Lehmann's bounds on two ¹A₁ levels of LiHe₂H⁶⁺ (triangle with a long tail, R = 1.25 bohr)

Two electrons move in the continuum around fixed nuclei: He(1), He(2) and Li form an equilateral triangle of side R, and H is a distance 2R beyond Li, on the line from the triangle's centre, where R = 1.25. In atomic units Ĥ = h₁ + h₂ + 1/r₁₂, with h = −∇²/2 − 2/r_He(1) − 2/r_He(2) − 3/r_Li − 1/r_H. Energies omit the nuclear repulsion, 4/1.25 + 2·6/1.25 + 3/2.5 + 2·2/3.637 ≈ 15.100. The point group is C2v, with He(1) at (0, 0.63, −0.85), He(2) at (0, −0.63, −0.85), Li at (0, 0, 0.23) and H at (0, 0, 2.73). In the sector ¹A₁ (totally symmetric), the levels are E₀ ≤ E₁ ≤ …, with each multiplet counted once. Enclose the lowest few together.

Energy bounds are rounded outwards (lower ones and ρ down, upper ones up), and certified gaps are rounded up. The height above E₀ and its percentage come from the printed bounds.

The states of h below −1.37 are counted by the eigenvalues above 1 of its Birman–Schwinger kernel. Expanding that in 2024 Sturmians, with a bound on the rest, shows that eigenvalue number 33 is at most 0.982, so there are only 32: 14×a₁ + 8×b₂ + 7×b₁ + 3×a₂. Gaussian orbitals |i⟩ approximate those, and 4×a₁ + b₂ + 2×b₁ + a₂ more allow for correlation. Bounds on their residuals prove h ≥ Σ eᵢ|i⟩⟨i| − 1.37(1 − P), where P projects on all 40. These are the main ones used below, with their radius about the centre of charge, their mean inverse distance from each kind of centre (which shows where they sit) and their e:

orbital | √⟨r²⟩ | ⟨1/r_He(1)⟩ | ⟨1/r_Li⟩ | ⟨1/r_H⟩ | e
1a₁ | 0.641 | 0.95 | 2.73 | 0.37 | −8.291
2a₁ | 1.11 | 1.45 | 1.33 | 0.31 | −6.217
3a₁ | 1.7 | 0.58 | 0.91 | 0.49 | −3.610
4a₁ | 1.7 | 0.79 | 0.81 | 0.31 | −3.192
5a₁ | 2.3 | 0.57 | 0.57 | 0.59 | −2.927
6a₁ | 1.8 | 0.72 | 0.67 | 0.29 | −2.809

Without repulsion a configuration has its bare energy, the sum of its e. A state with an electron outside P is only known to lie above −8.291 − 1.37 = −9.661, a ceiling on every bound from these orbitals. Bazley's projection restores part of the repulsion: by Cauchy–Schwarz, 1/r₁₂ is at least the operator that is (Q r₁₂ Q)⁻¹ on a set Q of configurations and 0 elsewhere, so that replacement lowers every level.

Alone in Q, a configuration is lifted by 1/⟨r₁₂⟩, which is less than its true ⟨1/r₁₂⟩, while the others stay at their bare energies. The lowest few are:

sector | configuration | bare | ⟨r₁₂⟩ | bare + 1/⟨r₁₂⟩ | ⟨1/r₁₂⟩
¹A₁ | (1a₁)² | −8.291 − 8.291 = −16.582 | 0.8101 | −15.35 | 1.70
¹A₁ | 1a₁ 2a₁ | −8.291 − 6.217 = −14.508 | 1.062 | −13.57 | 1.33
¹A₁ | (2a₁)² | −6.217 − 6.217 = −12.434 | 1.182 | −11.59 | 1.14
¹A₁ | 1a₁ 3a₁ | −8.291 − 3.610 = −11.901 | 1.608 | −11.28 | 0.869
¹A₁ | 1a₁ 4a₁ | −8.291 − 3.192 = −11.483 | 1.692 | −10.89 | 0.793
¹A₁ | 1a₁ 5a₁ | −8.291 − 2.927 = −11.218 | 2.223 | −10.77 | 0.571
¹A₁ | 1a₁ 6a₁ | −8.291 − 2.809 = −11.100 | 1.776 | −10.54 | 0.687

That projection supplies a ρ ≤ Eₙ. Take the lowest n Ritz functions ψ of K correlated Gaussians, with upper bounds λ and residuals r = (Ĥ − λ)ψ. If their matrix of (Ĥ − x)(Ĥ − ρ) has k negative eigenvalues, then at least k levels lie between x and ρ, so Eₙ₋ₖ > x. That is Lehmann's bound. Even with half its kinetic energy, h is certified to stay above −14.3. So with T the electrons' kinetic energy and any s > 0, Ĥ + c ≥ (T + s)/2 for c = 28.6 + s/2. Dividing the product by Ĥ + c gives a weighted bound, in which (ρ + c)μ takes the place of ‖r‖² when x is near λ, for a certified μ ≥ 2⟨r|(T + s)⁻¹|r⟩. For comparison, "one by one" estimates the gap from applying that to single functions from the top down, each taking as its ρ the better of the result for the level above and Bazley's bound on it.

¹A₁ has 18·19/2 (a₁⊗a₁) + 9·10/2 (b₂⊗b₂) + 9·10/2 (b₁⊗b₁) + 4·5/2 (a₂⊗a₂) = 271 configurations. With Q made from the lowest orbitals:

orbitals | size of Q | E₀ ≥ | E₁ ≥ | E₂ ≥
1 | 1 | −15.348 | −14.508 | −12.434
2 | 3 | −15.299 | −13.473 | −11.901
3 | 4 | −15.292 | −13.463 | −11.901
4 | 5 | −15.288 | −13.463 | −11.901
6 | 10 | −15.259 | −13.457 | −11.537
9 | 21 | −15.253 | −13.413 | −11.514
13 | 38 | −15.242 | −13.406 | −11.505
32 | 175 | −15.228 | −13.386 | −11.492
36 | 223 | −15.204 | −13.345 | −11.466
40 | 271 | −15.157 | −13.302 | −11.445

Take n = 2, ρ = −11.445, s = 5 and c = 31.1. In brackets is each Ritz value's gap to its weighted lower bound, with both rounded outwards:

K | λ₀ | λ₁ | seconds
8 | −14.983 (0.808) | −13.087 (1.934) | 0.7
16 | −15.043 (0.223) | −13.160 (0.679) | 1.4
32 | −15.057 (0.050) | −13.185 (0.146) | 3.1
64 | −15.0607 (0.0068) | −13.190 (0.021) | 8.4
128 | −15.06123 (0.00083) | −13.1914 (0.0028) | 26
256 | −15.061290 (0.000097) | −13.19157 (0.00036) | 100

At K = 256, the certified gaps compare with the estimates from the matrix's diagonal alone:

level | ‖r‖²/(ρ − λ) | unweighted gap | μ(ρ + c)/(ρ − λ) | weighted gap | one by one
E₀ | 0.607/3.616290 ≈ 0.17 | 0.17 | 1.75×10⁻⁵·19.655/3.616290 ≈ 9.5×10⁻⁵ | 0.000097 | 0.00017
E₁ | 0.651/1.74657 ≈ 0.37 | 0.38 | 3.18×10⁻⁵·19.655/1.74657 ≈ 0.00036 | 0.00036 | 0.00036

level | leading configurations (uncertified) | best enclosure | height above E₀
E₀ | (1a₁)² 94% | [−15.061387, −15.061290] | —
E₁ | 1a₁ 2a₁ 93% | [−13.19193, −13.19157] | [1.869360, 1.869817] (±0.012%)